A sum of squares for three coupled anharmonic coordinates

(a) A particle in three dimensions has H = −∇² + V with V = 2y⁴ + 9y²z² + z⁴ + x²/2 − xz/2 (ħ²/2m = 1). E₀ is its lowest energy. Enclose E₀ between a sum of squares and a Gaussian.
(b) As in (a), with V = 2y⁴ + 9y²z² + z⁴ + 2x² − xz/2.
(c) As in (a), with V = 2y⁴ + 9y²z² + z⁴ + 9x² − xz/2.

Bounds are rounded outwards (lower ones down, upper ones up). Gaps and percentages come from the rounded numbers as printed.

(a) For any real vector field W, H = ΣAᵢ†Aᵢ + U with Aᵢ = ∂ᵢ + Wᵢ and U = V + div W − |W|². So E₀ ≥ min U.

W = (3x/5, 3y/5, 3z/5) has div W = 9/5 and |W|² = 9x²/25 + 9y²/25 + 9z²/25, so
  U = 2y⁴ + 9y²z² + z⁴ + 7x²/50 − xz/2 − 9y²/25 − 9z²/25 + 9/5
    = 2(y² + 5z²/8 − 17/50)² + (7/32)(z² − 4/175)² + 13y²z²/2 + (7/50)(x − 25z/14)² + y² + 3z²/56 + 6863/4375
and E₀ ≥ 6863/4375 > 1.56.

W = (3x/5, 8y/5, 6z/5) has div W = 17/5 and |W|² = 9x²/25 + 64y²/25 + 36z²/25, so
  U = 2y⁴ + 9y²z² + z⁴ + 7x²/50 − xz/2 − 64y²/25 − 36z²/25 + 17/5
    = 2(y² + 5z²/8 − 16/25)² + (7/32)(z² − 136/175)² + 13y²z²/2 + (7/50)(x − 25z/14)² + 3z²/56 + 10713/4375
and E₀ ≥ 10713/4375 > 2.44.

W = (11x/16 − z/8, 3y/2, 5z/4 − x/8) has div W = 55/16 and |W|² = 125x²/256 − 31xz/64 + 9y²/4 + 101z²/64, so
  U = 2y⁴ + 9y²z² + z⁴ + 3x²/256 − xz/64 − 9y²/4 − 101z²/64 + 55/16
    = 2(y² + 11z²/16 − 9/16)² + (7/128)(z² − 2/5)² + 25y²z²/4 + (3/256)(x − 2z/3)² + 7z²/960 + 8947/3200
and E₀ ≥ 8947/3200 > 2.79.

Upper bound. Let ψ² be Gaussian with covariance C = [[α, 0, κ], [0, β, 0], [κ, 0, δ]] and mean 0, so that its kinetic energy is tr C⁻¹/4. Here ⟨V⟩ = 6β² + 9βδ + 3δ² + α/2 − κ/2. With α = 3/4, β = 1/4, δ = 1/4 and κ = 0, E₀ ≤ (1/3 + 1 + 1) + (3/8 + 9/16 + 3/16 + 3/8) = 23/6 < 3.84.

So 2.79 ≤ E₀ ≤ 3.84, a gap of 28% of the zero-point energy (3.74). Numerically (uncertified) E₀ ≈ 3.740. On the same scale the lower bounds 1.56, 2.44 and 2.79 miss it by 58%, 35% and 25%, and the upper by 2.7%.

(b) W = (4x/3, 4y/3, 4z/3) has div W = 4 and |W|² = 16x²/9 + 16y²/9 + 16z²/9, so
  U = 2y⁴ + 9y²z² + z⁴ + 2x²/9 − xz/2 − 16y²/9 − 16z²/9 + 4
    = 2(y² + z²/2 − 19/36)² + (1/2)(z² − 19/18)² + 7y²z² + (2/9)(x − 9z/8)² + y²/3 + 5z²/96 + 935/324
and E₀ ≥ 935/324 > 2.88.

W = (4x/3, 5y/3, 4z/3) has div W = 13/3 and |W|² = 16x²/9 + 25y²/9 + 16z²/9, so
  U = 2y⁴ + 9y²z² + z⁴ + 2x²/9 − xz/2 − 25y²/9 − 16z²/9 + 13/3
    = 2(y² + 2z²/3 − 25/36)² + (1/9)(z² − 7/6)² + 19y²z²/3 + (2/9)(x − 9z/8)² + 5z²/96 + 695/216
and E₀ ≥ 695/216 > 3.21.

W = (7x/5 − z/10, 7y/5, 6z/5 − x/10) has div W = 4 and |W|² = 197x²/100 − 13xz/25 + 49y²/25 + 29z²/20, so
  U = 2y⁴ + 9y²z² + z⁴ + 3x²/100 + xz/50 − 49y²/25 − 29z²/20 + 4
    = 2(y² + z²/2 − 49/100)² + (1/2)(z² − 12/25)² + 7y²z² + (3/100)(x + z/3)² + z²/150 + 17023/5000
and E₀ ≥ 17023/5000 > 3.40.

Upper bound. Here ⟨V⟩ = 6β² + 9βδ + 3δ² + 2α − κ/2. With α = 2/5, β = 1/5, δ = 3/10 and κ = 3/250, E₀ ≤ (3125/4994 + 5/4 + 6250/7491) + (6/25 + 27/50 + 27/100 + 4/5 − 3/500) < 4.56.

So 3.40 ≤ E₀ ≤ 4.56, a gap of 26% of the zero-point energy (4.45). Numerically (uncertified) E₀ ≈ 4.453. On the same scale the lower bounds 2.88, 3.21 and 3.40 miss it by 35%, 28% and 24%, and the upper by 2.4%.

(c) W = (3x/2, 3y/2, 3z/2) has div W = 9/2 and |W|² = 9x²/4 + 9y²/4 + 9z²/4, so
  U = 2y⁴ + 9y²z² + z⁴ + 27x²/4 − xz/2 − 9y²/4 − 9z²/4 + 9/2
    = 2(y² + 11z²/20 − 53/80)² + (79/200)(z² − 397/316)² + 34y²z²/5 + (27/4)(x − z/27)² + 2y²/5 + 103z²/540 + 2369/790
and E₀ ≥ 2369/790 > 2.99.

W = (23x/8, 3y/2, 5z/4) has div W = 45/8 and |W|² = 529x²/64 + 9y²/4 + 25z²/16, so
  U = 2y⁴ + 9y²z² + z⁴ + 47x²/64 − xz/2 − 9y²/4 − 25z²/16 + 45/8
    = 2(y² + 5z²/8 − 9/16)² + (7/32)(z² − 31/42)² + 13y²z²/2 + (47/64)(x − 16z/47)² + 23z²/282 + 307/63
and E₀ ≥ 307/63 > 4.87.

W = (47x/16 − z/16, 3y/2, 5z/4 − x/16) has div W = 91/16 and |W|² = 1105x²/128 − 67xz/128 + 9y²/4 + 401z²/256, so
  U = 2y⁴ + 9y²z² + z⁴ + 47x²/128 + 3xz/128 − 9y²/4 − 401z²/256 + 91/16
    = 2(y² + 11z²/16 − 9/16)² + (7/128)(z² − 13/28)² + 25y²z²/4 + (47/128)(x + 3z/94)² + 743z²/24064 + 72295/14336
and E₀ ≥ 72295/14336 > 5.04.

Upper bound. Here ⟨V⟩ = 6β² + 9βδ + 3δ² + 9α − κ/2. With α = 1/6, β = 1/4, δ = 1/4 and κ = 1/300, E₀ ≤ (5625/3749 + 1 + 3750/3749) + (3/8 + 9/16 + 3/16 + 3/2 − 1/600) < 6.13.

So 5.04 ≤ E₀ ≤ 6.13, a gap of 18% of the zero-point energy (6.04). Numerically (uncertified) E₀ ≈ 6.042. On the same scale the lower bounds 2.99, 4.87 and 5.04 miss it by 51%, 19% and 17%, and the upper by 1.5%.